A particle in a wavy disc with the harmonics 1 and 2

A hard wall follows (1.25ρ cos t, ρ sin t), with ρ = 1 + 0.15 cos t + 0.1 cos 2t. Bound the lowest eigenvalue λ of the continuum −∇² inside.

Bounds, including those on the sums u and v, are rounded outwards (lower ones down, upper ones up). Percentages come from the printed bounds.

The area is 1.2703125π, so Faber–Krahn gives λ ≥ 4.552. In polar coordinates, these two sums solve −∇²ψ = k²ψ exactly, for k = 2.2 and 2.23:

u = J₀(2.2r) + 0.35 J₁(2.2r) cos θ + 0.64 J₂(2.2r) cos 2θ + 0.05 J₃(2.2r) cos 3θ
v = J₀(2.23r) + 0.36 J₁(2.23r) cos θ + 0.63 J₂(2.23r) cos 2θ + 0.06 J₃(2.23r) cos 3θ

Along the part of the wall that symmetry doesn't repeat, with each term rounded to four decimals and left out if that gives zero:

t | r, θ | u on the wall | v on the wall
0° | 1.563, 0.0° | −0.3707 + 0.0572 + 0.2982 + 0.0189 = 0.0036 | −0.3779 + 0.0518 + 0.2901 + 0.0231 = −0.0129
15° | 1.521, 12.1° | −0.3539 + 0.0691 + 0.2771 + 0.0147 = 0.0070 | −0.3627 + 0.0644 + 0.2704 + 0.0180 = −0.0099
30° | 1.407, 24.8° | −0.2906 + 0.0962 + 0.2018 + 0.0044 = 0.0118 | −0.3031 + 0.0935 + 0.1983 + 0.0054 = −0.0059
45° | 1.252, 38.7° | −0.1660 + 0.1160 + 0.0666 − 0.0058 = 0.0108 | −0.1817 + 0.1159 + 0.0660 − 0.0071 = −0.0069
60° | 1.095, 54.2° | −0.0018 + 0.1062 − 0.0872 − 0.0095 = 0.0077 | −0.0187 + 0.1077 − 0.0868 − 0.0118 = −0.0096
75° | 0.970, 71.5° | 0.1474 + 0.0628 − 0.1950 − 0.0062 = 0.0090 | 0.1310 + 0.0641 − 0.1950 − 0.0077 = −0.0076
90° | 0.900, 90.0° | 0.2354 − 0.2229 = 0.0125 | 0.2199 − 0.2233 = −0.0034
105° | 0.891, 108.5° | 0.2470 − 0.0644 − 0.1756 + 0.0051 = 0.0121 | 0.2316 − 0.0660 − 0.1759 + 0.0063 = −0.0040
120° | 0.935, 125.8° | 0.1918 − 0.1173 − 0.0736 + 0.0066 = 0.0075 | 0.1757 − 0.1201 − 0.0737 + 0.0082 = −0.0099
135° | 1.012, 141.3° | 0.0959 − 0.1509 + 0.0562 + 0.0037 = 0.0049 | 0.0792 − 0.1539 + 0.0561 + 0.0045 = −0.0141
150° | 1.097, 155.2° | −0.0046 − 0.1643 + 0.1797 − 0.0027 = 0.0081 | −0.0215 − 0.1666 + 0.1790 − 0.0033 = −0.0124
165° | 1.163, 167.9° | −0.0769 − 0.1650 + 0.2649 − 0.0092 = 0.0138 | −0.0936 − 0.1664 + 0.2633 − 0.0113 = −0.0080
180° | 1.188, 180.0° | −0.1027 − 0.1636 + 0.2947 − 0.0119 = 0.0165 | −0.1191 − 0.1646 + 0.2926 − 0.0147 = −0.0058

A fine grid with a bound on the second derivative proves u ≥ 0.0035 and v ≤ −0.0028 on the whole wall. As v(0) = 1, a nodal domain of v lies inside, so λ ≤ 2.23² = 4.9729. If u were negative somewhere inside, that nodal domain would have the level 2.2², and so by Faber–Krahn an area of at least 1.194π. For r ≤ 0.3, |Jₘ(x)| ≤ (x/2)ᵐ/m! gives u ≥ J₀(0.66) − 0.151 > 0. The remaining area 1.1803125π is too small. So u is positive, and by Barta λ ≥ 2.2² = 4.84. Linear programs for the coefficients, which must leave a margin for the gaps in the grid, give:

highest order | lower | upper | gap/upper | time
0 | 2.36 | 7.35 | 68% | 0.2 s
1 | 3.00 | 7.15 | 58% | 0.4 s
2 | 4.83 | 5.01 | 3.6% | 0.4 s
4 | 4.884 | 4.940 | 1.1% | 0.6 s
7 | 4.9096 | 4.9142 | 0.094% | 0.7 s
11 | 4.91146 | 4.91233 | 0.018% | 1.0 s

The best lower bound, 4.91146, beats Faber–Krahn by 7.9%.